Two electrons on a 3-sphere, between two solvable couplings

Two electrons on the surface of a 3-sphere in ℝ⁴ have H = −½(∇₁² + ∇₂²) + V, with V = 35/r along the chord r, for unit radius. For a radius of 35 bohr the energy is E/1225 hartree. E is the lowest level of symmetry ¹Fᵉ, whose states are functions of r times (ζ₁z₂ − ζ₂z₁)(ζ₁² − ζ₂²), with ζ = x + iy.

Bounds are rounded outwards (lower ones down, upper ones up), and λ's fraction of the way between the solvable couplings is rounded down. Relative errors come from the printed numbers.

Write the state as f(r) times the free state with orbital momenta 1 and 3. On f, H = 9 + K + V, and means ⟨…⟩ have the weight r⁶(4 − r²)^(5/2) on [0, 2]. Here Krᵏ = ¼k(k + 12) rᵏ − k(k + 5) rᵏ⁻². With V = λ/r and ε = E − 9, f = Σcₖrᵏ needs k(k + 5)cₖ = λcₖ₋₁ + [¼(k − 2)(k + 10) − ε]cₖ₋₂, with c₀ = 1.

To end at degree 5 the series needs ε = 85/4, and then c₁ = (1/6)λ, c₂ = −85/56 + (1/84)λ², c₃ = −(253/1344)λ + (1/2016)λ³, c₄ = 1615/2688 − (481/48384)λ² + (1/72576)λ⁴, c₅ = (89/1792)λ − (103/345600)λ³ + (1/3628800)λ⁵ and c₆ = −1615/33792 + (6571/4257792)λ² − (1/178200)λ⁴ + (1/239500800)λ⁶. The largest zero of c₆, λ ≈ 31.27384, gives the nodeless ground state f ≈ 1 + 5.212r + 10.13r² + 9.285r³ + 4.058r⁴ + 0.6813r⁵.

To end at degree 6 the series needs ε = 27, and then c₁ = (1/6)λ, c₂ = −27/14 + (1/84)λ², c₃ = −(989/4032)λ + (1/2016)λ³, c₄ = 15/14 − (1949/145152)λ² + (1/72576)λ⁴, c₅ = (8843/89600)λ − (3083/7257600)λ³ + (1/3628800)λ⁵, c₆ = −5/28 + (1788233/479001600)λ² − (4183/479001600)λ⁴ + (1/239500800)λ⁶ and c₇ = −(267389/30105600)λ + (845209/11496038400)λ³ − (353/2874009600)λ⁵ + (1/20118067200)λ⁷. The largest zero of c₇, λ ≈ 40.39254, gives likewise f ≈ 1 + 6.732r + 17.49r² + 22.78r³ + 15.84r⁴ + 5.622r⁵ + 0.8003r⁶.

ε(λ) is concave, being a minimum of linear functions, and λ = 35 lies at least 0.40862 of the way from 31.27384 to 40.39254, so ε ≥ 85/4 + 0.40862 × 23/4 ≥ 23.599. The two exact states, used as trial states, give the tangents 85/4 + 3.72616 × 0.637326 ≤ 23.625 and 27 − 5.39254 × 0.624433 ≤ 23.633, whose slopes are their means of 1/r.

At λ = 35 itself, take ε = 23.57, the best from a scan, and stop at degree 6, working with exact coefficients and rounding only for display:
f ≈ 1 + (35/6)r + 12.900r² + 13.873r³ + 7.5504r⁴ + 1.8669r⁵ + 0.12402r⁶
(K + V − 23.57)f ≈ 0.009593r⁵ + 0.4254r⁶.
Both are positive, so Barta gives ε ≥ 23.57.
With 23.9 and degree 5:
f ≈ 1 + (35/6)r + 12.876r² + 13.759r³ + 7.3318r⁴ + 1.6513r⁵
(K + V − 23.9)f ≈ −0.1246r⁴ − 4.376r⁵.
Their signs differ everywhere, so the mean energy is lower and ε ≤ 23.9.

⟨Krᵏ⟩ = 0 and ⟨r⟩ = μ = (65536/15015)/π ≈ 1.389328 give ⟨r²⟩ = 2, ⟨r³⟩ = (32/15)μ, ⟨r⁴⟩ = 9/2, ⟨r⁵⟩ = (256/51)μ, ⟨r⁶⟩ = 11, ⟨r⁷⟩ = (4096/323)μ and ⟨r⁸⟩ = 143/5, and so on. So Barta's unrounded f has ⟨f²⟩ ≈ 19586, mean 23.57 + 0.043923420 and variance 0.00016759. The series ends at degree 7 with one change of sign at λ ≈ 34.84, where the second level is therefore at least 133/4, and it rises with λ, so Temple subtracts 0.00016759/(133/4 − 23.613923420).

Against the estimate ε ≈ 23.61390626 from 14 powers:
method | ε | relative error
chord | ≥ 23.599 | 0.063%
series of degree 6 | ≥ 23.57 | 0.19%
Temple | ≥ 23.61390602 | 1.0×10⁻⁶%
better tangent | ≤ 23.625 | 0.047%
series of degree 5 | ≤ 23.9 | 1.2%
mean of Barta's f | ≤ 23.613924 | 7.5×10⁻⁵%
Hence 32.61390602 ≤ E ≤ 32.613924.